Two equal rooms joined by two doors

The hard box 0 < x < 14, 0 < y < 12 has a thin hard wall at x = 7, open for 0 < y < 6 and 9 < y < 11. Bound the lowest levels of the continuum −∇².

Bounds, including those on the lowest level's shift, are rounded outwards (lower ones down, upper ones up). Gaps and the shift come from the printed numbers.

Without the wall, the first levels are 85π²/7056 = 0.1189 and 193π²/7056 = 0.26996. With the doors shut, the first is 193π²/7056 = 0.26996. At energy E, the mode sin qy with q = mπ/12 has κ = √(q² − E), and with unit value at the wall and zero at both ends, its slope drops there by D = 2κ coth 7κ.

Weinstein's method lowers the levels by relaxing ψ = 0 on the wall to the single condition ∫gψ dy = 0. Take g = 12 on (6, 6.25), 2 on (6.25, 8.75), 3 on (8.75, 9) and 2 on (11, 11.25), so that G = ∫g sin qy dy = [12 cos(6q) − 10 cos(25q/4) + cos(35q/4) − 3 cos(9q) + 2 cos(11q) − 2 cos(45q/4)]/q. At E = 0.196:

m | κ | D | G | G²/D ≤
1 | 0.35702i | −0.9541 | 8.196 | −70.40
2 | 0.27956 | 0.5819 | −4.4534 | 34.09
3 | 0.6487 | 1.298 | −3.810 | 11.19
4 | 0.9490 | 1.898 | 3.782 | 7.54
5 | 1.232 | 2.464 | 1.626 | 1.08
6 | 1.507 | 3.014 | −2.001 | 1.33
7 | 1.7783 | 3.557 | −1.277 | 0.46
8 | 2.047 | 4.094 | 0.098 | 0.01
9 | 2.314 | 4.628 | 3.610 | 2.82
10 | 2.5803 | 5.161 | −2.155 | 0.90

The later terms add at most 10.38, for a total of at most −0.6. A negative total means that the constraint removes the one level below E, so λ₁ ≥ 0.196. From above, let ψ solve −∇²ψ = Eψ in each room. Across the doors it is piecewise linear, with 0 at the ends and 6 at 3, 4 at 5.5, 1 at 9.5, 1 at 10 and 1 at 10.5. Its transform is F = [14/5 sin(3q) + 36/5 sin(11q/2) − 8 sin(6q) − 2 sin(9q) + 2 sin(19q/2) + 2 sin(21q/2) − 2 sin(11q)]/q². At E = 0.202:

m | κ | D | F | F²D ≤
1 | 0.36532i | −1.1047 | 17.0610 | −321.5
2 | 0.2686 | 0.5628 | 15.748 | 139.6
3 | 0.64409 | 1.288 | 6.801 | 59.6
4 | 0.9458 | 1.892 | −4.439 | 37.3
5 | 1.2294 | 2.459 | −1.867 | 8.6
6 | 1.505 | 3.010 | 0.929 | 2.6
7 | 1.7766 | 3.553 | −0.029 | 0.1
8 | 2.0456 | 4.091 | −0.632 | 1.7
9 | 2.313 | 4.626 | −1.373 | 8.8
10 | 2.579 | 5.158 | 1.992 | 20.5

The later terms add at most 39.1, for a total of at most −3.6. This has the sign of ∫|∇ψ|² − Eψ², so λ₁ ≤ 0.202. With several functions of each kind the sums become matrices, whose negative eigenvalues count the levels. The first row below starts afresh, with a constant g on each piece of wall and a single hat function in each door, and later rows subdivide these, most finely near the wall's tips. Levels that the first row already fixes to within 0.05% are left out.

functions g, ψ | λ₁ | λ₃ | λ₅ | λ₁'s gap/shift | time
2, 2 | 0.189 to 0.214 | 0.374 to 0.397 | 0.619 to 0.642 | 35% | 0.1 s
9, 8 | 0.1971 to 0.2008 | 0.3895 to 0.3937 | 0.6264 to 0.6322 | 5.1% | 0.2 s
18, 16 | 0.19778 to 0.19846 | 0.3901 to 0.3909 | 0.6274 to 0.6285 | 0.95% | 0.3 s
37, 34 | 0.197989 to 0.198064 | 0.3903 to 0.3904 | 0.6277 to 0.6279 | 0.10% | 0.4 s

The shift of λ₁ from the shut room is 0.07189 to 0.07198, and the table divides by the first. This shift is also the splitting from the lowest odd state, since that ignores the doors.